Delsarte–Yudin bounds for 26 pure states on ℂP⁷ with the Gaussian core exp(−3r²)

N = 26 pure states of a system with 8 levels act as classical particles. Unit vectors x and y have the distance r = √(1 − |⟨x,y⟩|²). The energy E sums exp(−3r²) over all 325 pairs, and E₀ is its minimum.

Bounds are rounded outwards (lower ones down, upper ones up). Gaps come from the printed bounds.

With t = |⟨x,y⟩|², a pair has f(t) = exp(3t − 3). The zonal polynomials of ℂP⁷ are P₁ = (8t − 1)/7, P₂ = (45t² − 18t + 1)/28, P₃ = (220t³ − 165t² + 30t − 1)/84, P₄ = (1001t⁴ − 1144t³ + 396t² − 44t + 1)/210, … By the addition theorem, each structure factor S_k = 1 + (1/13) Σ_pairs P_k(t) is a sum of squares. For h = Σ c_k P_k,
E = 338 c₀ − 13 h(1) + Σ_pairs (f − h) + 13 Σ_(k≥1) c_k S_k,
so E₀ ≥ 338 c₀ − 13 h(1) if h ≤ f and c₁, c₂, … ≥ 0.

Where should h touch f? The uniform moments are ⟨t^j⟩ = 1/8, 1/36, … If S₁ to S_m vanished, a particle's 25 partners would have Σ t^j = 26⟨t^j⟩ − 1 = 9/4, −5/18, … up to j = m. Rule m, the Gauss or Radau quadrature for these sums, puts w partners at each root t of a polynomial. As f's derivatives are nonnegative, its Hermite interpolant there is an h ≤ f. Each has c_k ≥ 0, and proves E₀ ≥ 13 Σ w f. The last column is the rule's own 1 + Σ w P_(m+1)(t), which no real configuration can make negative. All entries are calculated from the unrounded t and w.
m | polynomial | t (w) | f(t) | lower bound | S_(m+1)
1 | 100t − 9 | 0.090 (25) | 0.06522 | 21.19626 | 0.77
At m = 2, the rule has a root outside (0, 1). Rule 1 has S₃ = 1.2, S₄ = 0.94, S₅ = 1.0, S₆ = 1.0, S₇ = 1.0, and nothing negative up to k = 12, so by duality those degrees add nothing.

The tangent at t = 0.09 is, to 7 decimals,
h = 0.0652193 + 0.1956579(t − 0.09)
= 0.0476101 + 0.1956579t
= 0.0720673 + 0.1712006 P₁.
Here f − h = (t − 0.09)² f⁽²⁾(ξ)/2 ≥ 0, h(1) = 0.243268 and E₀ ≥ 21.1962.

The best of 1000 numerical descents has, numerically, 26 inequivalent sites, with t from 0.074 to 0.104. Its verified energy gives 21.19626 ≤ E₀ ≤ 21.19845. Random positions average 25.097, so the correlation energy (the amount that the upper bound saves) is 3.899. Relative to the correlation energy, the gap is 0.056% at degree 1.

Of the remaining gap of 0.00219, Σ (f − h) supplies 93.5% (all shares are uncertified, and from unrounded values). Here the trial's pairs are assigned to the relaxed optimum's nearest shell in t:
r | partners, relaxed | partners, trial | share of gap
0.954 | 25.0 | 25 | 93.5%
The S_k supply 6.5%. Forbidding P_k at degree 1 adds the last column to the relative gap. A 0 means zero within the solvers' tolerance.
k | c_k | relaxed S_k | trial S_k | share of gap | loss
1 | 0.171 | 0 | 6.3×10⁻⁵ | 6.5% | 129%

No slack term can exceed the gap, so a ground state has every r ≥ 0.9 (by interval bounds on the last f − h; the trial's least is 0.946) and S₁ ≤ 0.00219/(13c₁) ≤ 0.00099.